Bound states of a network with eight attractive vertices and one lead

The wires are AB, AC, AD, BE, DG, HI, IJ of length 1; CF, FH, GH, HK of length 2. A half-infinite lead starts at H. A continuous ψ has the energy ∫ψ′² + Σαψ(vertex)², with α = −2 at D and K; α = −1 at A, B, C, F, G and I; α = 0 at E, H and J. Count the levels λ = −κ² below the continuum, and bound them.

Bounds on λ and κ are rounded outwards (lower ones down, upper ones up), and for the supersolution κ coth κℓ is rounded down and κ/sinh κℓ up. Percentages and factors come from the printed bounds, and are rounded up.

For given vertex values, named after the vertices, the least energy is approached with ψ linear on the wires and nearly constant on the leads:

2A² + B² + C²/2 + E² + G²/2 + 5H²/2 + I² + J² − 3K²/2 − 2AB − 2AC − 2AD − 2BE − CF − 2DG − FH − GH − 2HI − HK − 2IJ
= (E − B)² + (J − I)² − (3/2)(K + H/3)² + (1/2)(C − 2A − F)² − (1/2)(F + 2A + H)² + (1/2)(G − 2D − H)² − 2(D + A/2 + H/2)² + (5/2)(A − 2B/5 + 3H/5)² − (2/5)(B − 3H/2)² + (19/6)(H − 6I/19)² − (6/19)I².

With five negative squares, there are exactly five negative levels.

Cutting every wire at its midpoint lowers all levels, and forcing ψ = 0 at a vertex's neighbours raises the lowest. Either way, each attractive vertex is left at the centre of a star, whose κ solves one equation.

vertex | cut star | pinned star
A | κ[3 tanh(κ/2)] = 1, κ ≤ 0.84 | unbound: Σ1/ℓ = 3 ≥ 1
B, I | κ[2 tanh(κ/2)] = 1, κ ≤ 1.044 | unbound: Σ1/ℓ = 2 ≥ 1
C, G | κ[tanh(κ/2) + tanh(κ)] = 1, κ ≤ 0.888 | unbound: Σ1/ℓ = 3/2 ≥ 1
D | κ[2 tanh(κ/2)] = 2, κ ≤ 1.544 | unbound: Σ1/ℓ = 2 ≥ 2
F | κ[2 tanh(κ)] = 1, κ ≤ 0.772 | unbound: Σ1/ℓ = 1 ≥ 1
K | κ[tanh(κ)] = 2, κ ≤ 2.066 | κ[coth(2κ)] = 2, κ ≥ 1.99

So −4.27 ≤ λ₁ ≤ −3.96.

For given vertex values, the least energy plus κ²∫ψ² is a quadratic form. Its matrix Q has the diagonal α + κ×(leads) + Σκ coth κℓ and the off-diagonals −κ/sinh κℓ. At κ = 2, (κ coth κℓ, κ/sinh κℓ) is (2.074, 0.552) for ℓ = 1; (2.001, 0.074) for ℓ = 2. Rounded down and applied to (1, 1, 1, 1, 1, 1, 1, 1, 1, 1, 100), Q gives

A: 5.222×1 − 0.552×(1 + 1 + 1) = 3.566
B: 3.148×1 − 0.552×(1 + 1) = 2.044
C: 3.075×1 − 0.552×1 − 0.074×1 = 2.449
D: 2.148×1 − 0.552×(1 + 1) = 1.044
E: 2.074×1 − 0.552×1 = 1.522
F: 3.002×1 − 0.074×(1 + 1) = 2.854
G: 3.075×1 − 0.552×1 − 0.074×1 = 2.449
H: 10.077×1 − 0.074×(1 + 1 + 100) − 0.552×1 = 1.977
I: 3.148×1 − 0.552×(1 + 1) = 2.044
J: 2.074×1 − 0.552×1 = 1.522
K: 0.001×100 − 0.074×1 = 0.026

Such a positive vector with no negative row (a supersolution) makes Q positive semidefinite, so λ₁ ≥ −4. In general Q has one negative pivot for each level below −κ². Take the pivots from A to K.

At κ = 2 they are 5.22, 3.09, 3.02, 2.09, 1.98, 3.00, 2.93, 10.1, 3.12, 1.98, 0.00080, and at 1.999 the negative one is K's −0.00019, so −4.0000 ≤ λ₁ ≤ −3.9960.
At κ = 1.11 they are 3.14, 1.55, 1.27, 0.470, 0.896, 1.22, 0.014, 0.986, 1.08, 0.756, −0.994, and at 1.109 the negative ones are H's −9.1 and K's −0.86, so −1.2321 ≤ λ₂ ≤ −1.2298.
At κ = 0.623 they are 2.38, 0.882, 0.336, −1.09, 0.598, 0.339, 0.0086, 3.34, 0.989, 0.236, −1.37, and at 0.622 the negative ones are D's −1.1, G's −0.0023 and K's −1.3, so −0.3882 ≤ λ₃ ≤ −0.3868.
At κ = 0.513 they are 2.26, 0.767, 0.130, −3.42, 0.425, 0.132, −1.81, 2.66, 0.828, −0.020, 0.072, and at 0.512 the negative ones are D's −3.5, G's −1.8, J's −0.024 and K's −0.14, so −0.2632 ≤ λ₄ ≤ −0.2621.
At κ = 0.342 they are 2.12, 0.623, −0.172, 2.89, 0.208, −0.168, −1.83, 6.26, 0.924, −0.0026, 0.838, and at 0.341 the negative ones are C's −0.17, F's −0.17, G's −1.9, J's −0.0056 and K's −0.38, so −0.11697 ≤ λ₅ ≤ −0.11628.

Against those upper bounds, κ² of the deepest cut stars overstates the binding energies by at most 6.9%, 94%, a factor of 2.9, a factor of 4.2 and a factor of 6.8, and the supersolution, with κ set just above the numerical ground state's, overstates the first by at most 0.11%.

With R the inverse of the zero-energy form's matrix, changing one α by −1/Rᵥᵥ makes that form singular, and a level passes through zero.

vertex | α | Rᵥᵥ | the count becomes
A | −1 | 0 | 5 for every α
B | −1 | −5/2 | 4 for α ≥ −3/5
C | −1 | 0 | 5 for every α
D | −2 | −1/2 | 4 for α ≥ 0
E | 0 | −3/2 | 4 for α ≥ 2/3
F | −1 | −2 | 4 for α ≥ −1/2
G | −1 | 0 | 5 for every α
H | 0 | 0 | 5 for every α
I | −1 | −19/6 | 4 for α ≥ −13/19 ≈ −0.684
J | 0 | −13/6 | 4 for α ≥ 6/13 ≈ 0.462
K | −2 | −2/3 | 4 for α ≥ −1/2